Consistent marginals for the spin-(3/2, 3/2, ½) Heisenberg chain of edge-sharing pentagons

Each cell n ∈ ℤ has spins aₙ, bₙ and cₙ of lengths 3/2, 3/2 and ½ (ħ = 1), and

H = Σₙ [aₙ·bₙ₊₁ + 0.5 (bₙ·cₙ + cₙ·aₙ₊₁ + aₙ·bₙ)].

Bound the ground-state energy per cell, e, by requiring a cluster's density matrix to look translation invariant.

Gaps and percentages come from the printed, rounded numbers, unless stated otherwise.

On the consecutive sites a₁, b₁, c₁, a₂, b₂, c₂ (written a₁…c₂), sharing each term equally among its copies gives

K = a₁·b₂ + (1/4) (b₁·c₁ + b₂·c₂ + a₁·b₁ + a₂·b₂) + (1/2) c₁·a₂,

whose translates add up to H. The lowest sectors of K begin at −5.1944 for total spin 0 (13 multiplets), −5.165 for 1 (33) and −5.050 for 2 (41). So e ≥ −5.195 (bounds are verified and rounded outwards). Averaged over translations, the true state has the same reduced density matrix (marginal) on a₁b₁c₁ and a₂b₂c₂, and minimizing ⟨K⟩ under that condition raises the bound to −5.013. To see what matters, each row below requires one more operator to have the same mean on all its copies in the cluster. Each was picked for its gain and simplicity, from up to 13 tried at that step. Any last rows that gained almost nothing are left out.

operator | copies' means in the previous optimal density matrix | e ≥ | part of the full gain so far | lost if only this row is dropped (from unrounded values)
bₙ·cₙ | 0.50, −0.80 | −5.073 | 67% | 25%
{aₙ·bₙ, bₙ·cₙ} (anticommutator) | 2.46, 1.83 | −5.067 | 70% | 13%
aₙ·cₙ | −0.05, 0.45 | −5.027 | 92% | 20%
(aₙ·bₙ)² | 6.79, 6.23 | −5.022 | 95% | 4%
{bₙ·aₙ, aₙ·cₙ} (anticommutator) | −0.19, 0.26 | −5.016 | 98% | 3%

The multipliers of these conditions add terms that cancel between translates. Rounded, they give the certificate

K′ = a₁·b₂ + 0.56 b₁·c₁ − 0.06 b₂·c₂ + 0.5 c₁·a₂ + 0.25 a₁·b₁ + 0.25 a₂·b₂ + 0.05 {a₁·b₁, b₁·c₁} − 0.05 {a₂·b₂, b₂·c₂} − 0.21 a₁·c₁ + 0.21 a₂·c₂ + 0.02 (a₁·b₁)² − 0.02 (a₂·b₂)² − 0.02 {b₁·a₁, a₁·c₁} + 0.02 {b₂·a₂, a₂·c₂}.

The lowest sectors of K′ begin at −5.010 for total spin 0, −5.0223 for 1 and −5.017 for 2. So e ≥ −5.023. The last row's −5.016 uses the multipliers before rounding, and the full −5.013 uses all the conditions, in separate certificates.

Matrix-product states of bond dimension χ give e ≤ −3.842 (χ = 2), −4.328 (χ = 4), −4.498 (χ = 8), −4.597 (χ = 16) and −4.658 (χ = 32). The best product state found has −3.623, so the correlation energy is about 1.035. The table's three lower bounds impose no condition, equal means for the terms of H, and equal marginals. The gap from the third to −4.658 is given relative to the correlation energy.

best cluster tried of each length | states | no condition | terms of H | marginals | gap | time
a₁…b₂ | 512 | −5.095 | −5.095 | −5.095 | 42% | 0.4 s
a₁…c₂ | 1024 | −5.195 | −5.071 | −5.013 | 34% | 0.3 s
c₁…c₃ | 2048 | −5.093 | −5.046 | −4.875 | 21% | 0.5 s
b₁…c₃ | 8192 | −5.170 | −5.044 | −4.819 | 16% | 4 s

Hence −4.819 ≤ e ≤ −4.658. The lower bound comes from the marginals on b₁…c₃, by a separate certificate that is not printed. On b₁…c₃, operators outside H close 58% of the gap left at −5.044.

uncertified mean | optimum on 6 spins | on 8 | trial state
aₙ·bₙ₊₁ | −3.335 | −3.277 | −3.175
bₙ·cₙ | −0.324 | −0.683 | −0.586
cₙ·aₙ₊₁ | −1.018 | −0.677 | −0.586
aₙ·bₙ | −2.012 | −1.722 | −1.794
{aₙ·bₙ, bₙ·cₙ} | 0.813 | 1.854 | 1.581
aₙ·cₙ | −0.137 | 0.036 | 0.039
(aₙ·bₙ)² | 6.550 | 6.056 | 6.205
{bₙ·aₙ, aₙ·cₙ} | −0.079 | −1.308 | −1.135

The optimum has entropy 2.39 bits on a₁…c₂ but 4.16 on a₁b₁c₁, a drop that no translation-invariant state can have. On b₁…c₃ the drop is 1.3 bits.

With coefficient g on O = bₙ·cₙ + cₙ·aₙ₊₁ + aₙ·bₙ, equal marginals within b₁…c₃ and freshly optimized trial states with χ ≤ 16 give:

g | e ≥ | e ≤ | product state | gap | ⟨O⟩ at the optimum | in the trial state
0.25 | −4.123 | −4.019 | −2.931 | 9.6% | −2.422 | −1.893
0.5 | −4.819 | −4.597 | −3.623 | 23% | −3.082 | −2.763
0.75 | −5.662 | −5.412 | −4.325 | 23% | −3.615 | −3.428
1 | −6.596 | −6.295 | −5.036 | 24% | −3.824 | −3.632
1.5 | −8.571 | −8.263 | −6.485 | 17% | −4.072 | −4.116